Spin-polarized electrons in the n = 0 Landau level at ν = 1/7 with Thomas–Fermi repulsion: bounds in the thermodynamic limit

Spin-polarized electrons are restricted to the n = 0 Landau level of the infinite plane, at filling ν = 1/7. In units of the magnetic length ℓ and e²/ℓ, the potential's Fourier transform is 2πf(q)/q with f = q/(1/2 + q), the level's form factor is F(q) exp(−q²/4) with F = 1, and a uniform background cancels the q = 0 term. Bound e, the least energy per particle of a translation-invariant state.

Bounds are rounded outwards (lower ones down, upper ones up). Gaps come from the printed numbers.

A full level has the exchange energy −X, with X = ½∫ f F² exp(−q²/2) dq ≈ 0.330937 (rounded up), and uniform Hartree–Fock has e₀ = −νX ≈ −0.04728. Fourier components b_G of the local filling add Σ b_G² U(G)/(2ν), where U is the direct minus the exchange potential. These periodic states (the crystals are triangular), averaged over translations, bound e from above. Each shows its first shells with |b_G| > 0.002, with U at the unrounded G, and r collects the other shells and the rounding.
Stripes of wave number 1.2, G ≈ 1.20, 2.40, 3.60: e₀ + (7/2)·[2·0.138²·(−0.124) + 2·0.124²·(−0.113) + 2·0.103²·(−0.046) + r] ≤ −0.080, with r ≈ −0.0004.
Electron crystal, G ≈ 1.02, 1.76, 2.04: e₀ + (7/2)·[6·0.110²·(−0.075) + 6·0.066²·(−0.158) + 6·0.051²·(−0.142) + r] ≤ −0.09075, with r ≈ −0.00063.
Two-electron bubbles, G ≈ 0.72, 1.25, 1.44: e₀ + (7/2)·[6·0.109²·0.078 + 6·0.059²·(−0.133) + 6·0.041²·(−0.155) + r] ≤ −0.047, with r ≈ −0.0014.
Three-electron bubbles, G ≈ 0.59, 1.02, 1.18: e₀ + (7/2)·[6·0.109²·0.186 + 6·0.058²·(−0.075) + 6·0.039²·(−0.119) + r] ≤ −0.016, with r ≈ −0.002.

The pair projector on relative angular momentum m has the Fourier transform 4π L_m(q²) exp(−q²/2), with Laguerre's L_m. A positive-definite interaction costs at least its Hartree energy less its self-energy, which for that projector is ν − (−1)^m per particle. Pairs with even m don't occur, so their energies can be changed freely, and the others can be lowered. So add any pair energies w_m with w_m ≤ 0 for odd m and P(q) = f F² + 2q Σ w_m L_m(q²) ≥ 0 for q ≥ 0. Then e ≥ −X − (6/7) Σ_even w_m + (8/7) Σ_odd w_m.
With w₀, …, w₂ = −0.2996, −0.0398, 0, Σ w_m L_m(x) = −0.3394 + 0.0398 x, at x = q². An exact root count shows P ≥ 0, with a local minimum of 0.00022 at q ≈ 1.53. So e ≥ −0.330937 + (−6/7)·(−0.2996) + (8/7)·(−0.0398) ≥ −0.11963.
With w₀, …, w₈ = −0.36332, −0.07564, −0.02995, −0.01398, −0.00664, −0.00312, −0.00124, −0.00041, 0.00001, Σ w_m L_m(x) = −0.49429 + 0.22987 x − 0.16986 x²/2! + 0.11033 x³/3! − 0.05449 x⁴/4! + 0.01861 x⁵/5! − 0.00383 x⁶/6! + 0.00033 x⁷/7! + 0.00001 x⁸/8!, at x = q². An exact root count shows P ≥ 0, with local minima of 3.2×10⁻⁵ at q ≈ 1.06, 3.2×10⁻⁵ at q ≈ 2.04, 0.0029 at q ≈ 3.13 and 0.34 at q ≈ 4.40. So e ≥ −0.330937 + (−6/7)·(−0.40114) + (8/7)·(−0.09315) ≥ −0.09356.

The table gives nearly the best such bound, with w_m to six places, as more m are used, so its rows are separate certificates that can beat the more coarsely rounded working above. It also describes the dual optimum (uncertified): the rings where P = 0, which carry all its structure factor, and its pairs per particle in each channel, which would be 2/7 without correlations.
m ≤ | e ≥ | gap | first rings, q | pairs, m = 1, 3, … | time
0 | −0.33094 | 553% | – | – | 0.1 s
2 | −0.11956 | 66% | 1.53 | 0 | 0.1 s
4 | −0.10042 | 22% | 1.24, 2.69 | 0, 0 | 0.2 s
6 | −0.09521 | 10% | 1.12, 2.26, 3.62 | 0, 0, 0 | 0.3 s
8 | −0.09351 | 6.3% | 1.06, 2.04, 3.13 | 0, 0, 0, 0 | 0.2 s
12 | −0.09289 | 4.9% | 1.02, 1.89, 2.78 | 0, 0, 0, 0 | 0.2 s
20 | −0.09287 | 4.9% | 1.02, 1.88, 2.72 | 0, 0, 0, 0 | 0.4 s
32 | −0.09285 | 4.8% | 1.02, 1.78, 2.11 | 0, 0, 0, 0 | 0.8 s
So −0.09285 ≤ e ≤ −0.09075, with the lower bound from the row m ≤ 32, whose own certificate isn't printed. Gaps are shares of e₀ − (−0.09075) = 0.04347, and include the trial state's error.

Other fillings, with m ≤ 20:
ν | e ≥ | e ≤ | best state tried
1/6 | −0.10489 | −0.10188 | electron crystal
1/4 | −0.14278 | −0.13503 | electron crystal
1/3 | −0.17542 | −0.16098 | electron crystal
2/5 | −0.19835 | −0.17843 | electron crystal
1/2 | −0.22834 | −0.20201 | electron crystal